How many s, p, d and f electrons does U⁵⁸⁺ have?

U⁵⁸⁺ (selenium-like uranium) has 34 electrons and a fixed nucleus, with H = Σᵢ(−½∇ᵢ² − 92/rᵢ) + W (continuum, nonrelativistic, atomic units), where W sums 1/rᵢⱼ over 561 pairs. Let n count the electrons with orbital angular momentum l. Bound ⟨n⟩ in an exact ground state, of energy E.

Bounds are rounded outwards (lower ones down, upper ones up). The gap and percentages come from the printed numbers.

The Hartree–Fock determinant [Ar] 3d¹⁰ 4s² 4p⁴ ³P gives E ≤ −22964. So for any number t, a lower bound L on H + tn gives, in the ground state, t⟨n⟩ ≥ L − E ≥ L + 22964. Smearing the 34 electrons to Gaussians of width s lowers their repulsion, and their difference from a screening charge (charges q shaped like exp(−r²/a²)) has a positive Coulomb energy. Dropping that square gives Onsager's inequality W ≥ Σᵢu(rᵢ) − D, with u(r) = maxₛ[Σq erf(r/√(a² + s²))/r − 1/(√(2π)s)] and D = ΣΣqq′/√(π(a² + a′²)). That leaves independent electrons, whose lowest levels we add up. At t = 0, (q, a) = (1.8, 0.016), (5.2, 0.044), (16.7, 0.11), (10.3, 0.26) gives D ≤ 3855.04 (the unrounded sum of self-energies near 80.8, 245, 1011, 163 and cross terms near 226, 305, 80.3, 827, 229, 688). At a few radii, with one term for each Gaussian and the smeared electron's self-energy last, adding the terms as rounded:

r | best s | u(r) | screened charge 92 − ru
0.01 | 0.011 | 96 + 127 + 170 + 45 − 36 = 402 | 88.0
0.02 | 0.014 | 73 + 120 + 168 + 45 − 28 = 378 | 84.4
0.05 | 0.023 | 35.6 + 87.9 + 157.2 + 44.0 − 17.3 = 307.4 | 76.6
0.1 | 0.037 | 18.0 + 51.3 + 129.8 + 42.2 − 10.8 = 230.5 | 69.0
0.2 | 0.070 | 9.0 + 26.0 + 81.0 + 36.4 − 5.7 = 146.7 | 62.7
0.5 | 0.20 | 3.60 + 10.39 + 33.33 + 19.96 − 1.99 = 65.29 | 59.4

Lower bounds on the filled levels of −½∇² − 92/r + u are 1s² −3846.49, 2s² −774.83, 2p⁶ −756.01, 3s² −282.91, 3p⁶ −273.85, 3d¹⁰ −256.91, 4s² −141.71, 4p⁴ −137.55, so E ≥ −19390.34 − 3855.04 ≥ −23246. That gap, 282 or 1.2% of the upper bound's size, gets divided by t, so t can't be small, while a large t distorts the atom.

The term tn shifts every level of one l by t, so t > 0 bounds the count from below and t < 0 from above. Each time the screening is refitted and the levels are refilled. An l that the determinant leaves empty is only lowered. The table has the best t of a round series, and, if that gives information, a smaller and a larger one.

l | t | L | count
s | 70 | −22817 | ≥ 2.1
s | 150 | −22338 | ≥ 4.1
s | 300 | −21731 | ≥ 4.1
s | −100 | −24175 | ≤ 12.2
s | −200 | −25375 | ≤ 12.1
s | −500 | −32374 | ≤ 18.9
p | 70 | −22376 | ≥ 8.4
p | 150 | −21438 | ≥ 10.1
p | 300 | −20538 | ≥ 8.0
p | −70 | −24498 | ≤ 22.0
p | −150 | −25938 | ≤ 19.9
p | −300 | −29705 | ≤ 22.5
d | 70 | −22546 | ≥ 5.9
d | 150 | −21851 | ≥ 7.4
d | 300 | −21851 | ≥ 3.7
d | −70 | −24313 | ≤ 19.3
d | −150 | −25612 | ≤ 17.7
d | −300 | −28982 | ≤ 20.1
f | −70 | −23558 | ≤ 8.5
f | −150 | −24116 | ≤ 7.7
f | −300 | −27046 | ≤ 13.7

With the s levels raised by 150, (q, a) = (1.6, 0.015), (5.4, 0.043), (16.8, 0.11), (10.3, 0.26) gives D ≤ 3880.23 and, per electron, the lower bounds 1s² −3695.39, 2p⁶ −754.93, 2s² −623.79, 3p⁶ −273.22, 3d¹⁰ −256.19, 4p⁶ −137.17, 3s² −132.30, so H + tn ≥ −18456.78 − 3880.23 ≥ −22338. Compared with t = 0, the filling has 2 more in 4p, with 2 fewer in 4s. Hence the s count is ≥ (−22338 + 22964)/150 ≥ 4.1.

With the p levels raised by 150, (q, a) = (1.7, 0.016), (5.9, 0.049), (11.2, 0.099), (15.1, 0.26) gives D ≤ 3496.70 and, per electron, the lower bounds 1s² −3869.37, 2s² −790.09, 2p⁶ −622.30, 3s² −291.71, 3d¹⁰ −267.53, 4s² −145.01, 4d¹⁰ −133.97, so H + tn ≥ −17941.16 − 3496.70 ≥ −21438. Compared with t = 0, the filling has 10 more in 4d, with 6 fewer in 3p and 4 fewer in 4p. Hence the p count is ≥ (−21438 + 22964)/150 ≥ 10.1.

With the d levels raised by 150, (q, a) = (1.7, 0.016), (6, 0.043), (8.3, 0.12), (18, 0.25) gives D ≤ 3201.47 and, per electron, the lower bounds 1s² −3884.75, 2s² −807.64, 2p⁶ −790.44, 3s² −298.53, 3p⁶ −290.89, 4s² −146.86, 4p⁶ −143.08, 4f⁸ −128.34, so H + tn ≥ −18648.74 − 3201.47 ≥ −21851. Compared with t = 0, the filling has 2 more in 4p and 8 more in 4f, with 10 fewer in 3d. Hence the d count is ≥ (−21851 + 22964)/150 ≥ 7.4.

Taking the best rows, and that each count lies between 0 and 34:

l | determinant | certified
s | 2 + 2 + 2 + 2 | 4.1 to 12.1
p | 6 + 6 + 4 | 10.1 to 19.9
d | 10 | 7.4 to 17.7
f | 0 | 0.0 to 7.7

The lower bounds account for 21.6 of the 34 electrons, or 64%. The table shows a positive mean count for s, p and d, and leaves that open for f.